A strict-correlation bound on the ground state of three electrons hopping on 9 sites in a row

A finite lattice model has three spin-polarized electrons, at most one per site. The sites are at A 0, B 1, C 2, D 3, E 4, F 5, G 6, H 7, J 8. The Coulomb pair energy 36/r is rounded to w = 36, 18, 12, 9, 7, 6, 5, 5 at distances r = 1, 2, 3, 4, 5, 6, 7, 8. A uniform field, adding 4 per unit of the first coordinate, gives the rounded site energies v = A 0, B 4, C 8, D 12, E 16, F 20, G 24, H 28, J 32. With n_i counting the particles on site i, the Hamiltonian is Ĥ = T + Σ v_i n_i + W, where W is the total repulsion and T hops with amplitude −t = −5 along the bonds AB, BC, CD, DE, EF, FG, GH, HJ. E₀ is its lowest eigenvalue.

Bounds are rounded outwards (lower ones down, upper ones up). Gaps come from the printed numbers.

The pair energies are
   B  C  D  E  F  G  H  J
A 36 18 12  9  7  6  5  5
B    36 18 12  9  7  6  5
C       36 18 12  9  7  6
D          36 18 12  9  7
E             36 18 12  9
F                36 18 12
G                   36 18
H                      36

Upper bounds. Without hopping, a best configuration (list of occupied sites) is ACF, with repulsion 18 + 7 + 12 = 37 and site energy 28, so E₀ ≤ 65. A trial vector from diagonalizing 84 states gives E₀ ≤ 49.64, with ⟨n⟩ = A 0.90, B 0.12, C 0.40, D 0.47, E 0.11, F 0.15, G 0.39, H 0.36, J 0.10. Gaps are relative to the 15.36 that hopping gains.

Lower bounds. For any potential u, Ĥ = (T + Σ (v_i + u_i) n_i) + (W − Σ u_i n_i). The first part describes free fermions, and is at least the sum of its lowest filled levels, which are rounded down here. The second is classical, and is at least its minimum over the 84 configurations.
1. Take u = 0. The filled levels sum to −4.25 + 2.48 + 7.59 = 5.82. The classical minimum is 23, at AEJ. So E₀ ≥ 28.82 (gap 136%).
2. Take u = −v, which leaves bare hopping. The filled levels sum to −9.52 − 8.10 − 5.88 = −23.50. The classical minimum is 37 + 28 = 65, at ACF (tied with ACG). So E₀ ≥ 41.50 (gap 53%).
3. Take the mean field of the trial occupations, Σ_{j≠i} w_ij ⟨n_j⟩, rounded and shifted: u = (0, 39, 24, 19, 27, 22, 14, 10, 10). The filled levels sum to −0.59 + 25.03 + 30.56 = 55.00. The classical minimum is 26 − 76 = −50, at BEJ. So E₀ ≥ 5.00 (gap 291%).
4. Maximize over u, which is Kohn–Sham theory with the strictly correlated functional, and round: u = (25, 30, 21, 18, 17, 12, 8, 4, 0). The filled levels sum to 21.07 + 22.94 + 24.23 = 68.24. The classical minimum is 37 − 58 = −21, at ACF (tied with ACG, ADG, ADH, BEH and BEJ). So E₀ ≥ 47.24 (gap 16%).

Before u is rounded, mixtures of the free ground states and of the classical minima share one density, A 0.79, B 0.21, C 0.38, D 0.41, E 0.21, F 0.23, G 0.34, H 0.31, J 0.12 (uncertified). The determinant of the filled levels is itself a trial state, with energy at most 52.0. The gap of 2.40 has two sources: the trial vector lies 0.90 above step 4's sum of levels and 1.50 above its classical minimum. Eight of the vector's likeliest configurations are
configuration | repulsion W | Σu | W − Σu above its minimum | probability
ADG | 12 + 6 + 12 = 30 | 51 | 0 | 0.162
ADH | 12 + 5 + 9 = 26 | 47 | 0 | 0.156
ACG | 18 + 6 + 9 = 33 | 54 | 0 | 0.154
ACH | 18 + 5 + 7 = 30 | 50 | 1 | 0.114
ACF | 18 + 7 + 12 = 37 | 58 | 0 | 0.077
ADF | 12 + 7 + 18 = 37 | 55 | 3 | 0.049
ADJ | 12 + 5 + 7 = 24 | 43 | 2 | 0.042
AEH | 9 + 5 + 12 = 26 | 46 | 1 | 0.040

Changing the hopping, with u optimized anew and each gap relative to that hopping's gain:
t | E₀ ≥, with u = 0 | E₀ ≥, best u | E₀ ≤ | gap
1 | 34.7 | 62.540 | 62.999 | 23%
2 | 34.0 | 59.12 | 60.09 | 20%
5 | 28.8 | 47.24 | 49.64 | 16%
8 | 20.0 | 34.49 | 37.88 | 13%
20 | −28.6 | −18.54 | −14.01 | 5.7%
80 | −306.1 | −297.23 | −291.42 | 1.6%